Bound states of a network with five attractive vertices and four leads

The wires are AB, AC, BE, CD of length 1; AE, CF, DF of length 2. Half-infinite leads start at A (two of them), D and F. A continuous ψ has the energy ∫ψ′² + Σαψ(vertex)², with α = −1 at A and C; α = −1/2 at B, D and E; α = 0 at F. Count the levels λ = −κ² below the continuum, and bound them.

Bounds on λ and κ are rounded outwards (lower ones down, upper ones up), and for the supersolution κ coth κℓ is rounded down and κ/sinh κℓ up. Percentages and factors come from the printed bounds, and are rounded up.

For given vertex values, named after the vertices, the least energy is approached with ψ linear on the wires and nearly constant on the leads:

3A²/2 + 3B²/2 + 3C²/2 + D² + E² + F² − 2AB − 2AC − AE − 2BE − 2CD − CF − DF
= (3/2)(B − 2A/3 − 2E/3)² + (1/3)(E − 7A/2)² − (13/4)(A + 4C/13)² + (47/26)(C − 26D/47 − 13F/47)² + (21/47)(D − 73F/42)² − (41/84)F².

With two negative squares, there are exactly two negative levels.

Cutting every wire at its midpoint lowers all levels, and forcing ψ = 0 at a vertex's neighbours raises the lowest. Either way, each attractive vertex is left at the centre of a star, whose κ solves one equation.

vertex | cut star | pinned star
A | κ[2 + 2 tanh(κ/2) + tanh(κ)] = 1, κ ≤ 0.369 | unbound: Σ1/ℓ = 5/2 ≥ 1
B | κ[2 tanh(κ/2)] = 1/2, κ ≤ 0.723 | unbound: Σ1/ℓ = 2 ≥ 1/2
C | κ[2 tanh(κ/2) + tanh(κ)] = 1, κ ≤ 0.745 | unbound: Σ1/ℓ = 5/2 ≥ 1
D | κ[1 + tanh(κ/2) + tanh(κ)] = 1/2, κ ≤ 0.336 | unbound: Σ1/ℓ = 3/2 ≥ 1/2
E | κ[tanh(κ/2) + tanh(κ)] = 1/2, κ ≤ 0.602 | unbound: Σ1/ℓ = 3/2 ≥ 1/2

So λ₁ ≥ −0.556. No pinned star binds, though the network does.

For given vertex values, the least energy plus κ²∫ψ² is a quadratic form. Its matrix Q has the diagonal α + κ×(leads) + Σκ coth κℓ and the off-diagonals −κ/sinh κℓ. At κ = 0.51, (κ coth κℓ, κ/sinh κℓ) is (1.085, 0.958) for ℓ = 1; (0.662, 0.423) for ℓ = 2. Rounded down and applied to (35, 49, 33, 22, 50, 13), Q gives

A: 2.852×35 − 0.958×(49 + 33) − 0.423×50 = 0.114
B: 1.670×49 − 0.958×(35 + 50) = 0.4
C: 1.832×33 − 0.958×(35 + 22) − 0.423×13 = 0.351
D: 1.757×22 − 0.958×33 − 0.423×13 = 1.541
E: 1.247×50 − 0.423×35 − 0.958×49 = 0.603
F: 1.834×13 − 0.423×(33 + 22) = 0.577

Such a positive vector with no negative row (a supersolution) makes Q positive semidefinite, so λ₁ ≥ −0.2601. In general Q has one negative pivot for each level below −κ². Take the pivots from A to F.

At κ = 0.502 they are 2.83, 1.34, 1.42, 1.09, 0.077, 0.016, and at 0.501 the negative one is F's −0.074, so −0.2521 ≤ λ₁ ≤ −0.2510.
At κ = 0.106 they are 1.73, 0.931, 0.580, −0.599, 2.86, 0.0038, and at 0.105 the negative ones are D's −0.61 and F's −0.00097, so −0.01124 ≤ λ₂ ≤ −0.01102.

Against those upper bounds, κ² of the deepest cut stars overstates the binding energies by at most a factor of 2.3 and a factor of 48, and the supersolution, with κ set just above the numerical ground state's, overstates the first by at most 3.7%.

With R the inverse of the zero-energy form's matrix, changing one α by −1/Rᵥᵥ makes that form singular, and a level passes through zero.

vertex | α | Rᵥᵥ | the count becomes
A | −1 | −20/41 | 1 for α ≥ 21/20 ≈ 1.05
B | −1/2 | −98/41 | 1 for α ≥ −4/49 ≈ −0.0816
C | −1 | −78/41 | 1 for α ≥ −37/78 ≈ −0.474
D | −1/2 | −162/41 | 1 for α ≥ −20/81 ≈ −0.247
E | −1/2 | −122/41 | 1 for α ≥ −10/61 ≈ −0.164
F | 0 | −84/41 | 1 for α ≥ 41/84 ≈ 0.488